A two-dimensional exciton moving across a magnetic field

An electron and a hole with mass ratio m_h/m_e = 1 have pseudomomentum K = 2.5 across a field B = 10, which puts their guiding centres K/B = 0.25 apart. In units with reduced mass and Coulomb coupling 1, their relative motion has H = ½p² + 12.5(x − 0.25)² + 12.5y² − 1/r. Enclose E, the lowest level with odd parity under y → −y, in the 2D continuum.

Bounds, including intermediate ones, are rounded outwards (lower ones down, upper ones up). Gaps and percentages come from the printed numbers.

Expanded, H = H₀ − 1/r with H₀ = ½p² + 12.5r² − 6.25x + 0.78125. Its normal modes have Ω = 5 along x; Ω = 5 along y, with one quantum of 5 for the odd parity. So its spectrum in the sector starts at E₀ = 10.

Dropping the harmonic terms leaves the Coulomb level n = 3/2, so E ≥ −2/9. Giving 0.095p² to the attraction puts its level n = 3/2 at −(2/9)/0.19. Then H₀ − 0.095p² starts at 10·√0.81 ≥ 9.000. Together, E ≥ 7.830. From above, the trial function r e^(−λr) with n, abs(m) = 3/2, 1 has ⟨H⟩ = 0.5λ² − (2/3)λ + 0.78125 + 62.5/λ², and λ = 3.5 gives E ≤ 9.675.

To prove E ≥ ε, show that H − ε has no negative eigenvalue. For a share t of the kinetic energy, write H − ε = [t(p² + λ²)/2 − 1/r] + W. The bracket is diagonal in the Sturmians, which are Coulomb functions with the common exponent λ and ⟨1/r⟩ = 1. Its entries are tλn − 1, with n = radial nodes + |m| + ½, so only the first few are negative. If W ≥ 0, then W ≥ WP(PWP)⁻¹PW for any projector P (Aronszajn), and with P on a few Sturmians that leaves a finite matrix. For one function φ, with w = ⟨s, Wφ⟩ on each Sturmian s, the determinant changes sign, so that one negative eigenvalue is lifted, if ⟨φ, Wφ⟩ + Σw²/(tλn − 1) < 0. Sturmians left out of a table have w = 0.

Take t = 0.1283, λ = 4.5 and ε = 8.035. Then H₀ − 0.06415p² starts at 10·√0.8717 ≥ 9.3364. That is at least ε + tλ²/2 = 9.3340375, so W ≥ 0. For the single Sturmian φ with n, abs(m) = 3/2, 1,
  Wφ = [5.883975/r − 17.37875 + 12.5r² − 6.25x]φ.
The table has each operator's element between s and φ at λ = 1. By scaling, w is their sum with the weights −17.37875/4.5 ≈ −3.8619, 12.5/4.5³ ≈ 0.13717 and −6.25/4.5² ≈ −0.30864, plus 5.883975 for s = φ.
s (n, abs(m)) | overlap | r² | x | w | tλn − 1 | w²/(tλn − 1)
3/2, 1 | 3/2 | 15/2 | 0 | 1.120 | −0.133975 | −9.363
5/2, 1 | −√3/2 | −15√3/2 | 0 | 1.563 | 0.443375 | 5.510
5/2, 2 | 0 | 0 | 5√3/4 | −0.6682 | 0.443375 | 1.007
7/2, 1 | 0 | 15√6/4 | 0 | 1.260 | 1.020725 | 1.555
7/2, 2 | 0 | 0 | −√15/4 | 0.2988 | 1.020725 | 0.08747
9/2, 1 | 0 | −3√10/4 | 0 | −0.3253 | 1.598075 | 0.06622
The last column and ⟨φ, Wφ⟩ = 1.120 add up to −0.017 < 0. That lifts the bracket's only negative entry, so E ≥ 8.035.

Now P takes all Sturmians with n ≤ N. The upper bound is Rayleigh–Ritz's in the same shells, with its own λ, and both are checked in interval arithmetic.
N | functions | λ | t | lower | upper | gap/binding | seconds, given λ
3/2 | 1 | 4.5 | 0.1283 | 8.03 | 9.7 | 0.87 | 0.02
5/2 | 3 | 6 | 0.0837 | 8.065 | 8.52 | 0.24 | 0.03
7/2 | 6 | 7 | 0.065 | 8.076 | 8.22 | 0.075 | 0.03
11/2 | 15 | 7 | 0.06466 | 8.08710 | 8.0963 | 0.0048 | 0.05
15/2 | 28 | 7 | 0.06464 | 8.08750 | 8.08839 | 4.7e-4 | 0.05
21/2 | 55 | 8 | 0.05159 | 8.087604 | 8.0876680 | 3.3e-5 | 0.1
29/2 | 105 | 8 | 0.05159 | 8.08765862 | 8.08765925 | 3.3e-7 | 0.2
The binding energy obeys 1.91234075 ≤ E₀ − E ≤ 1.91234138, and relative gaps use its lower end. The earlier lower bounds fall short of the best upper one by 435% (free atom), 13% (shared kinetic energy) and 2.8% (one-function projection).

Keeping only the lowest angular momenta, at N = 21/2 and the same λ, with t searched afresh:
max abs(m) | its weight in ψ at N = 29/2 (uncertified) | lower | upper
1 | 0.8902 | 8.009 | 8.74
2 | 0.1046 | 8.0866 | 8.139
3 | 0.0050 | 8.08753 | 8.0900
4 | 1.5e-4 | 8.087587 | 8.087735
5 | 3.2e-6 | 8.087603 | 8.087670

The best Ritz function's moments (uncertified), with the first trial's in brackets, are ⟨1/r⟩ ≈ 1.99 (2.33), ⟨x²⟩ ≈ 0.137 (0.102), ⟨y²⟩ ≈ 0.274 (0.306) and ⟨x⟩ ≈ 0.208 (0).

Other levels, bounded the same way:
sector | level | lower | upper | level − E ≥ | ≤
even in y | 1 | 0.6458 | 0.6461 | −7.4419 | −7.4415

The sector's lowest level of H + gx is concave in g, and its slope is the mean ⟨x⟩. So the chords between lower bounds at ±g and E ≤ 8.08765925 enclose that mean.
g | lower at g | lower at −g | mean ≥ | ≤
2 | 8.43510766 | 7.60086627 | 0.173 | 0.244
0.2 | 8.12858454 | 8.04534023 | 0.2046 | 0.2116
0.02 | 8.09181378 | 8.08348951 | 0.20772 | 0.20849
The exciton's velocity is dE/dK = 2.5·(0.25 − ⟨x⟩), so 0.1037 ≤ dE/dK ≤ 0.1057, against 0.625 without the field.